Spectral gap of a quantum graph with twelve vertices and twelve wires

The wires are AK, BD, CE, FH of length 1; AB, AC, BC, EF, EG, FI, GJ, GL of length 2. The Hamiltonian is −d²/dx², with ψ continuous and outgoing slopes that add up to zero at each vertex, so λ₁ = 0. Bound the gap λ₂. Does deleting a wire raise it or lower it?

Bounds are rounded outwards (lower ones down, upper ones up). Percentages and ratios come from the printed bounds.

Cutting AK, BD, CE, EF, EG, FH, FI, GJ or GL disconnects the graph, so rearrangement compares it only with an interval of the same length 20 (Nicaise): λ₂ ≥ π²/400 ≥ 0.0246.

From above, take ψ linear on each wire, with A = −10, B = −10, C = −5, D = −10, E = 1, F = 4, G = 10, H = 4, I = 5, J = 12, K = −10, L = 12.

wire | ℓ | ∫ψ′² | ∫ψ | ∫ψ²
AB | 2 | 0 | −20 | 200
AC | 2 | 25/2 | −15 | 350/3
AK | 1 | 0 | −10 | 100
BC | 2 | 25/2 | −15 | 350/3
BD | 1 | 0 | −10 | 100
CE | 1 | 36 | −2 | 7
EF | 2 | 9/2 | 5 | 14
EG | 2 | 81/2 | 11 | 74
FH | 1 | 0 | 4 | 16
FI | 2 | 1/2 | 9 | 122/3
GJ | 2 | 2 | 22 | 728/3
GL | 2 | 2 | 22 | 728/3
all | 20 | 221/2 | 1 | 3811/3

With its mean removed, λ₂ ≤ (221/2)/(3811/3 − 1²/20) = 6630/76217 ≤ 0.08699.

On all such functions, ∫ψ′² − 0.084∫ψ² has the diagonal (1.86, 1.86, 1.86, 0.972, 1.86, 1.86, 1.332, 0.972, 0.444, 0.444, 0.972, 0.444) and the off-diagonals −1.014 for ℓ = 1 and −0.528 for ℓ = 2. Of its pivots 1.86, 1.71, 1.44, 0.259, 0.838, 1.53, 0.927, 0.246, −0.334, 0.280, 0.252, 0.021, one is negative, so these functions' gap exceeds 0.084. The rest of a general ψ vanishes at the vertices, adds its energy without a cross term, and costs at least π²/4. By Cauchy–Schwarz, 1/λ₂ ≤ 1/0.084 + 4/π², so λ₂ ≥ 0.08123. Dividing the wires into equal elements, the same two arguments give:

length | nodes | lower | upper | width/upper | time
1 | 20 | 0.08432 | 0.08506 | 0.87% | 1 ms
1/2 | 40 | 0.08442 | 0.08461 | 0.22% | 2 ms
1/4 | 80 | 0.084448 | 0.084494 | 0.054% | 4 ms
1/8 | 160 | 0.084454 | 0.084466 | 0.014% | 10 ms

On a wire of length ℓ, a solution of energy k² is fixed by its end values, which allows an exact count. The number of levels below k² is Σ⌊kℓ/π⌋ plus the number of negative Gaussian pivots of the vertex matrix with diagonal Σ cot kℓ and off-diagonals −1/sin kℓ.

Here every kℓ is below π, so only the pivots count.

k | pivots, A to L | count
0.29061 | 6.39, 5.87, 4.94, 0.876, 2.81, 5.21, 3.12, 0.806, −1.35, 0.936, 0.755, 7.6×10⁻⁵ | 1
0.29062 | 6.39, 5.87, 4.94, 0.876, 2.81, 5.21, 3.12, 0.806, −1.35, 0.936, 0.755, −0.00011 | 2

The count alone gives 0.0844541 ≤ λ₂ ≤ 0.0844600, and its lower bound is 3.4 times the first one.

Deleting a wire removes both a connection and some length. The same count is repeated for each wire that lies on a loop.

deleted | trial ψ at its vertices | new λ₂ ≥ | new λ₂ ≤ | change of midpoint
AC | −10, −5 | 0.068999 | 0.069000 | −18%
BC | −10, −5 | 0.068999 | 0.069000 | −18%
AB | −10, −10 | 0.098871 | 0.098872 | +17%

Among these, the largest rise is 17%, for AB, and the largest fall is 18%, for AC or BC.